Lower bounds from spin-reflection positivity for a seven-site cluster with nine bonds in the Hubbard model

The seven sites have one orbital each, and the nine bonds are 1–2–3–4–5, 1–4, 2–5, 2–6, 2–7 and 4–6. The Hamiltonian is H = −t Σ hᵢⱼ + U Σ nᵢ↑nᵢ↓, where hᵢⱼ = Σσ (c†ᵢσ cⱼσ + h.c.) hops along a bond. Here t = 1 and U = 12, so energies are in units of t.

E(M) is the lowest energy of this finite lattice model with seven electrons and Sᶻ = M, that is, with total spin at least M. We certify these energies and the spin gap.

Bounds are rounded outwards (lower ones down, upper ones up), unless marked ≈. Differences and percentages come from the printed numbers.

Sites 1, 3, 5, 6 and 7 form one sublattice, against two in the other, and we start from half the difference, M = 3/2. Exchange particles and holes for the down spins, with a sign on one sublattice. A state becomes a 21×21 matrix W, indexed by the occupations a of five up electrons and b of five down holes. H acts as L(W) = TW + WT + D∘W, where T is the spinless hopping, ∘ multiplies entries, and D(a, b) = 60 − 12a·b. The cross term is minus a Gram matrix.

Replacing a Hermitian W by |W| can't raise that term and changes no other, so some lowest state has W₀ ⪰ 0 (Lieb). If W ≻ 0 and L(W) ⪰ eW, then E(3/2) tr(W₀W) = tr(W₀L(W)) ≥ e tr(W₀W). This matrix form of Barta's bound needs only 21×21 factorizations for 441 amplitudes. The one-electron levels are ±2.921, ±0.685 and 0 (three times). W = 1 has L(W) = 2T, so the lowest five give e ≈ 2×(−3.606) = −7.212. The best determinant found gives −1.45072 and a converged Lanczos vector −1.70886. Errors below are measured from the latter, as shares of the correlation energy between the two, 0.25814.

The matrix exp(−βT) is a projected spin-density-wave state, and multiplying its entries by exp(−gD), a Gutzwiller factor, keeps it positive. With tr W² = 1 and δ = 10⁻⁷ added to the diagonal, the largest e and the Rayleigh quotient bracket E(3/2) (a dash is below −100):

β | g = 0 | g = 0.05 | g = 0.1 | g = 0.2 | g = 0.3
0.07 | [−4.6, −0.93] | [−5.7, −0.5] | [−6.4, −0.3] | [−7.0, −0.1] | [−7.2, 0.0]
0.15 | [−2.58, −1.37] | [−4.2, −1.05] | [−5.4, −0.6] | [−6.7, −0.2] | [−7.1, 0.0]
0.2 | [−6.2, −1.35] | [−3.4, −1.24] | [−4.9, −0.83] | [−6.5, −0.2] | [−7.0, 0.0]
0.4 | [−38, 0.0] | [−4.7, −1.39] | [−3.3, −1.29] | [−5.8, −0.5] | [−6.8, −0.1]
0.7 | [–, 2.4] | [−11.2, −0.72] | [−3.0, −1.45] | [−5.3, −0.74] | [−6.7, −0.2]
1.5 | [–, 5.2] | [−19, 0.7] | [−6.2, −1.21] | [−5.2, −0.92] | [−6.7, −0.3]

The best lower bound here, at β = 0.15 and g = 0, errs by 337%, and the best upper bound, at β = 0.7 and g = 0.1, by 100%. Lanczos vectors grown from W = 1 needn't be positive, so δ is tuned for their lower bounds.

steps | least eigenvalue of W | δ | E(3/2) ≥ | error | E(3/2) ≤ | error
4 | 0.1 | 0.03 | −2.41 | 272% | −1.431 | 108%
8 | 0.03 | 0.03 | −2.68 | 376% | −1.673 | 14%
12 | 0.03 | 0.003 | −2.05 | 132% | −1.70814 | 0.28%
16 | 0.03 | 10⁻⁴ | −1.724 | 5.9% | −1.70885 | 0.0039%

After 31 Lanczos steps, W's eigenvalues begin 0.834, 0.198, 0.198, 0.198 and 0.188. With δ = 10⁻⁷ it proves −1.70887 ≤ E(3/2) ≤ −1.70886, in <0.01 s. Other sectors go the same way.

M | size of W | free electrons | E(M) ≥ | E(M) ≤ | E(M) − E(M − 1)
1/2 | 35 | −7.212 | −1.7089 | −1.7088 | –
3/2 | 21 | −7.212 | −1.7089 | −1.7088 | [−0.0001, 0.0001]
5/2 | 7 | −5.842 | −1.1233 | −1.1232 | [0.5855, 0.5857]
7/2 | 1 | 0.000 | 0.0000 | 0.0000 | [1.1232, 1.1233]

So E(3/2) belongs to a quartet, no state lies more than 0.0001 below it, and the lowest state of higher spin is 0.5855 to 0.5857 above it, against 1.370 for free electrons.